The vertical singlet–triplet gap of pyrazolo[1,5-a]pyrimidine, by partitioning

Pyrazolo[1,5-a]pyrimidine, C₆H₅N₃, has the SMILES c1cnc2ccnn2c1, whose order numbers its heavy atoms. It is held planar, with these (y, z) in Å: C1 (−0.67, −1.97), C2 (0.76, −1.93), N3 (1.46, −0.82), C4 (0.78, 0.34), C5 (1.16, 1.68), C6 (−0.04, 2.40), N7 (−1.14, 1.62), N8 (−0.63, 0.37), C9 (−1.36, −0.78). Hydrogens lie on the outer bisectors, with C–H = 1.09 Å. Ĥ is the Coulomb Hamiltonian of 8 of its 10 valence π electrons (54 electrons in all are frozen) in 8 orbitals: π₂² π₃² π₄² π₅² of Hartree–Fock (RHF) in 6-31G, and the 4 virtual π combinations closest to the STO-3G space. Its rounded integrals define a finite-basis problem, not the continuum one. Energies are in mEh, with totals counted from E(RHF) = −393.234 Eh. The Fock levels are π₂ −515 (32% on N3), π₃ −457 (25% on C9), π₄ −358 (24% on C6), π₅ −308 (34% on C5), π₆ 149 (31% on C9), π₇ 187 (25% on C4), π₈ 319 (34% on C6) and π₉ 396 (21% on C4). Percentages are uncertified weights of orbitals on atoms and, below, of vectors in excitations i → a of the RHF determinant (only the largest are listed). The active orbitals are then relaxed to minimize the mean energy of the two states below (CASSCF), and keep their names.

Bound G = E(triplet) − E(singlet) between the lowest states of each spin in these orbitals (labels in Cs), from growing sets of perturbatively selected configurations. Bounds are rounded outwards. Widths are taken from the printed bounds; other table entries, intermediate steps and diagnostics use unrounded values.

As an exception, the bounds on G come from the printed bounds on the two energies. The Ritz bound U is rounded up.

Each set starts from the heaviest configuration in its spin's lowest state, as found by an untimed diagonalization. The kept configurations give a Ritz bound U, with residual r. Replacing Ĥ's block among the others by anything smaller gives a lower bound, as a small Schur complement. Two choices are a flat floor q, and a scaled diagonal U + κ(D − U), with D each configuration's mean energy. The best q and κ are found from that whole block, and proved by Cholesky factorizations. For small r, the scaled bound is usually about U − e₂/κ, where e₂ = Σr²/(D − U) is the second-order correction.

The singlet (1764 ¹A′ states) starts from RHF's occupations. Its largest second-order terms are 8.39 (π₄ π₅ → π₆ π₇), 6.24 (π₄² → π₇²) and 5.19 (π₅² → π₇²). With a residual norm of 262.72 and q = 84, the flat bound is 43.40 − √(40.60² + 262.72²) ≈ −222.5.
kept | ms | U | ‖r‖ | q | flat bound | e₂ | κ | scaled bound | state that limits κ
1 | 2600 | 2.9 | 263 | 84 | −222.5 | 88.3 | 0.17 | −200.0 | 20% π₄ → π₆
6 | 3800 | −17.2 | 239 | 96 | −210.4 | 64.9 | 0.23 | −177.4 | 27% π₄ → π₆
28 | 7400 | −50.3 | 196 | 117 | −194.3 | 37.8 | 0.31 | −150.5 | 30% π₄ → π₆
108 | 1500 | −83.9 | 112 | 313 | −123.3 | 8.72 | 0.46 | −106.3 | 4.9% π₄² → π₆ π₇
313 | 1600 | −90.4 | 80.4 | 358 | −109.4 | 4.05 | 0.52 | −99.5 | 3.3% π₄² π₅² → π₆² π₇ π₉
795 | 3500 | −94.3 | 38.2 | 588 | −97.0 | 0.795 | 0.65 | −95.8 | 3.5% π₄² π₅² → π₆² π₇ π₉
With 313 kept, the scaled bound is 4.2 under the uncertified −95.309, and the flat one 14. Plain U − e₂ is no bound: with 1 kept it gives −85.4, above that −95.309.

The triplet (2352 ³A′ states) starts from π₅ → π₆. Left outside is a state that is 44% π₅ → π₇, too low for a useful κ. With a residual norm of 266.46 and q = 66, the flat bound is 112.85 − √(46.85² + 266.46²) ≈ −157.7.
kept | ms | U | ‖r‖ | q | flat bound | e₂ | κ | scaled bound | state that limits κ
1 | 5100 | 159.8 | 266 | 66 | −157.7 | – | – | – | 44% π₅ → π₇
7 | 2300 | 126.0 | 249 | 108 | −134.0 | – | – | – | 74% π₄ → π₆
33 | 3600 | 95.4 | 224 | 130 | −122.9 | 59.6 | 0.14 | −84.5 | 74% π₄ → π₆
131 | 3600 | 54.5 | 160 | 157 | −93.4 | 24.3 | 0.35 | −15.4 | 30% π₄ → π₈
401 | 3800 | 35.1 | 111 | 271 | −31.6 | 9.28 | 0.47 | 11.9 | 7.9% π₂ π₄ → π₇²
1059 | 7600 | 26.2 | 61.5 | 302 | −4.4 | 2.34 | 0.61 | 21.8 | 11% π₄² π₅ → π₆² π₈
With 401 kept, the scaled bound is 11 under the uncertified 23.343, and the flat one 55. Plain U − e₂ is no bound: with 33 kept it gives 35.8, above that 23.343. Ignoring the signs outside the kept 401, as Gershgorin's discs do, would cut κ from 0.47 to −1.60.

Row by row, with the better lower bound, G lies in [−160.6, 359.8], [−116.8, 303.4], [−34.2, 245.9], [68.5, 160.8], [102.3, 134.6] and [116.1, 122.0]. The last is [3.15, 3.32] eV, with a width of 5.0% of the uncertified |G| = 118.7 mEh. In this space the singlet is lower, as row 4 is the first to show.